A particle on a graph of seven sites and eight bonds with four leads

A particle hops with amplitude −1 along the bonds 1–2, 2–3, 2–4, 2–5, 3–6, 4–7, 5–6, 5–7, and along semi-infinite chains: one at site 1, one at site 5, one at site 6 and one at site 7. The graph's sites have energies ε, and the chains' sites 0. Is the bottom of the spectrum, E₀, a bound state below the band edge −2?
  (a) ε = (−1, 1, 0, 1, −1, 0, 0)
  (b) ε = (1, 0, 1, 0, 1, 0, 0)
  (c) ε = (0, 0, 0, 0, 0, 1, 2)
  (d) ε = (2, 1, 2, 2, 0, 1, 2)

Bounds are rounded outwards (lower ones down, upper ones up). Percentages come from the rounded numbers as printed.

(a) No hopping is positive, so for any positive ψ, H minus the ratios Hψ/ψ is a sum of squares. The least ratio is therefore a lower bound, even if ψ is not normalizable. Let ψ change by a factor x with each step out along a chain, where the ratio is then −x − 1/x. With x = 2/5 and ψ = (10, 15, 11, 8, 30, 16, 15), Hψ on the graph is
  −10 − 15 − 4 = −29, 15 − 10 − 11 − 8 − 30 = −44, −15 − 16 = −31, 8 − 15 − 15 = −22, −30 − 15 − 16 − 15 − 12 = −88, −11 − 30 − 32/5 = −237/5, −8 − 30 − 6 = −44
The least ratio is −237/80 there and −29/10 outside, so E₀ ≥ −2.9625.

For an upper bound, take x = 2/5 and ψ = (3, 4, 3, 2, 8, 4, 4). A chain at site i has the amplitudes ψᵢx, ψᵢx², …, which add ψᵢ²x²/(1 − x²) to the squared norm and −2ψᵢ²x/(1 − x²) to the energy. Over the chains Σψᵢ² = 105, so ⟨H⟩ = [−2(12 + 12 + 8 + 32 + 12 + 8 + 32 + 32) − 9 + 16 + 4 − 64 − 105·(20/21)]/[134 + 105·(4/21)] = −449/154 ≤ −2.9155. As that is below −2, the particle binds.

Hence −2.9625 ≤ E₀ ≤ −2.9155, a gap of 5.1% of the trial state's binding energy (2.9155 − 2 = 0.9155). Numerically (uncertified) E₀ ≈ −2.9197, so the lower bound has 91% of the slack.

(b) With x = 6/11 and ψ = (8, 23, 12, 17, 20, 17, 19), Hψ is
  8 − 23 − 48/11 = −213/11, −8 − 12 − 17 − 20 = −57, 12 − 23 − 17 = −28, −23 − 19 = −42, 20 − 23 − 17 − 19 − 120/11 = −549/11, −12 − 20 − 102/11 = −454/11, −17 − 20 − 114/11 = −521/11
The least ratio is −549/220 there and −157/66 outside, so E₀ ≥ −549/220 ≥ −2.4955.

For an upper bound, take x = 1/2 and ψ = (3, 8, 4, 6, 7, 6, 7). Over the chains Σψᵢ² = 143, so ⟨H⟩ = [−2(24 + 32 + 48 + 56 + 24 + 42 + 42 + 49) + 9 + 16 + 49 − 143·(4/3)]/[259 + 143·(1/3)] = −563/230 ≤ −2.4478. As that is below −2, the particle binds.

Hence −2.4955 ≤ E₀ ≤ −2.4478, a gap of 11% of the trial state's binding energy (2.4478 − 2 = 0.4478). Numerically E₀ ≈ −2.4500, so the lower bound has 95% of the slack.

(c) With x = 1/2 and ψ = (11, 22, 13, 12, 20, 11, 8), Hψ is
  −22 − 11/2 = −55/2, −11 − 13 − 12 − 20 = −56, −22 − 11 = −33, −22 − 8 = −30, −22 − 11 − 8 − 10 = −51, 11 − 13 − 20 − 11/2 = −55/2, 16 − 12 − 20 − 4 = −20
The least ratio is −51/20 there and −5/2 outside, so E₀ ≥ −2.55.

For an upper bound, take x = 1/2 and ψ = (4, 8, 5, 4, 7, 4, 3). Over the chains Σψᵢ² = 90, so ⟨H⟩ = [−2(32 + 40 + 32 + 56 + 20 + 12 + 28 + 21) + 16 + 18 − 90·(4/3)]/[195 + 90·(1/3)] = −568/225 ≤ −2.5244. As that is below −2, the particle binds.

Hence −2.55 ≤ E₀ ≤ −2.5244, a gap of 4.9% of the trial state's binding energy (2.5244 − 2 = 0.5244). Numerically E₀ ≈ −2.5281, so the lower bound has 86% of the slack.

(d) With x = 7/10 and ψ = (5, 16, 8, 7, 30, 16, 11), Hψ is
  10 − 16 − 7/2 = −19/2, 16 − 5 − 8 − 7 − 30 = −34, 16 − 16 − 16 = −16, 14 − 16 − 11 = −13, −16 − 16 − 11 − 21 = −64, 16 − 8 − 30 − 56/5 = −166/5, 22 − 7 − 30 − 77/10 = −227/10
The least ratio is −32/15 there and −149/70 outside, so E₀ ≥ −32/15 ≥ −2.1334.

For an upper bound, take x = 5/7 and ψ = (1, 4, 2, 2, 8, 4, 3). Over the chains Σψᵢ² = 90, so ⟨H⟩ = [−2(4 + 8 + 8 + 32 + 8 + 6 + 32 + 24) + 2 + 16 + 8 + 8 + 16 + 18 − 90·(35/12)]/[114 + 90·(25/24)] = −1754/831 ≤ −2.1107. As that is below −2, the particle binds.

Hence −2.1334 ≤ E₀ ≤ −2.1107, a gap of 21% of the trial state's binding energy (2.1107 − 2 = 0.1107). Numerically E₀ ≈ −2.1140, so the lower bound has 85% of the slack.